A ring of 19 squares around 2/5 of a flux quantum

· · · A · ·
B C D E · ·
F G ○ H I J
K ○ ○ L · ·
M N O P · ·
· Q R S · ·

A flux f = 2/5 threads the hole ○, and the lettered unit squares are field-free, with Neumann walls. Bound the lowest eigenvalue λ₁ of the continuum magnetic Laplacian.

Bounds, including those on the difference between two levels, are rounded outwards (lower ones down, upper ones up). Gaps and that difference come from the printed bounds.

For an upper bound, let ψ have constant modulus, and let its phase change only across the strips from the hole to the outside: D, K and L of length 1; CG, FG, NQ and OR of length 2; HIJ of length 3. They cross at right angles in G, and add like resistors, to Σ1/length = 16/3, so λ₁ ≤ (4π/5)²/(19×16/3) ≤ 0.0624.

From below, split ψ into its means on the squares and a remainder, which costs at least π². That gives 1/λ₁ ≤ 1/a + 1/π², where a is the lowest level of the squares' graph Laplacian, with the phase 4π/5 on MN. Less 0.031, that matrix has these Gaussian pivots:

square | neighbours | diagonal | pivot
A | E | 0.969 | 0.969
B | C F | 1.969 | 1.969
C | B D G | 2.969 | 2.461
D | C E | 1.969 | 1.563
E | A D H | 2.969 | 1.297
F | B G K | 2.969 | 2.316
G | C F | 1.969 | 0.690
H | E I L | 2.969 | 2.098
I | H J | 1.969 | 1.492
J | I | 0.969 | 0.299
K | F M | 1.969 | 1.029
L | H P | 1.969 | 0.941
M | K N | 1.969 | 0.938
N | M O Q | 2.969 | 1.902
O | N P R | 2.969 | 2.443
P | L O S | 2.969 | 1.477
Q | N R | 1.969 | 1.319
R | O Q S | 2.969 | 1.311
S | P R | 1.969 | 0.0015

All 19 are positive, so a > 0.031 and λ₁ ≥ 0.0309. On Crouzeix–Raviart triangles of diameter h:

h | edges | Liu's bound | linear Ritz | gap/Ritz | time
1 | 130 | 0.0345 | 0.0441 | 22% | 40 ms
1/2 | 488 | 0.0368 | 0.0407 | 9.6% | 50 ms
1/4 | 1888 | 0.0379 | 0.0395 | 4.1% | 90 ms
1/8 | 7424 | 0.03834 | 0.03896 | 1.6% | 0.4 s

Given Liu's bound on a higher level, Lehmann–Goerisch with quartic elements encloses two.

f | graph bound | given | λ₁ | λ₂ | strips' bound
1/10 | 0.00199 | λ₃ ≥ 0.247 | 0.002476 to 0.002478 | 0.1774 to 0.1775 | 3π²/7600 ≤ 0.00390
1/5 | 0.00797 | λ₃ ≥ 0.275 | 0.009866 to 0.009868 | 0.1456 to 0.1457 | 3π²/1900 ≤ 0.0156
3/10 | 0.0177 | λ₃ ≥ 0.298 | 0.02203 to 0.02204 | 0.1146 to 0.1147 | 27π²/7600 ≤ 0.0351
2/5 | 0.0309 | λ₃ ≥ 0.314 | 0.03864 to 0.03865 | 0.08636 to 0.08637 | 3π²/475 ≤ 0.0624
9/20 | 0.0383 | λ₃ ≥ 0.318 | 0.04818 to 0.04819 | 0.07385 to 0.07387 | 243π²/30400 ≤ 0.0789
1/2 | 0.0431 | λ₃ ≥ 0.319 | 0.05513 to 0.05514 | 0.06591 to 0.06592 | 3π²/304 ≤ 0.0974

At f = 1/2 they avoid crossing by 0.0107 to 0.0108, and the lower quartic state has these probabilities, in percent and uncertified:

   ·    ·    ·  6.1    ·    ·
 0.3  1.0  3.3  6.1    ·    ·
 0.1  0.3    ○  7.9  9.4 10.5
 0.7    ○    ○  8.6    ·    ·
 2.7  5.1  7.3  8.4    ·    ·
   ·  6.3  7.5  8.4    ·    ·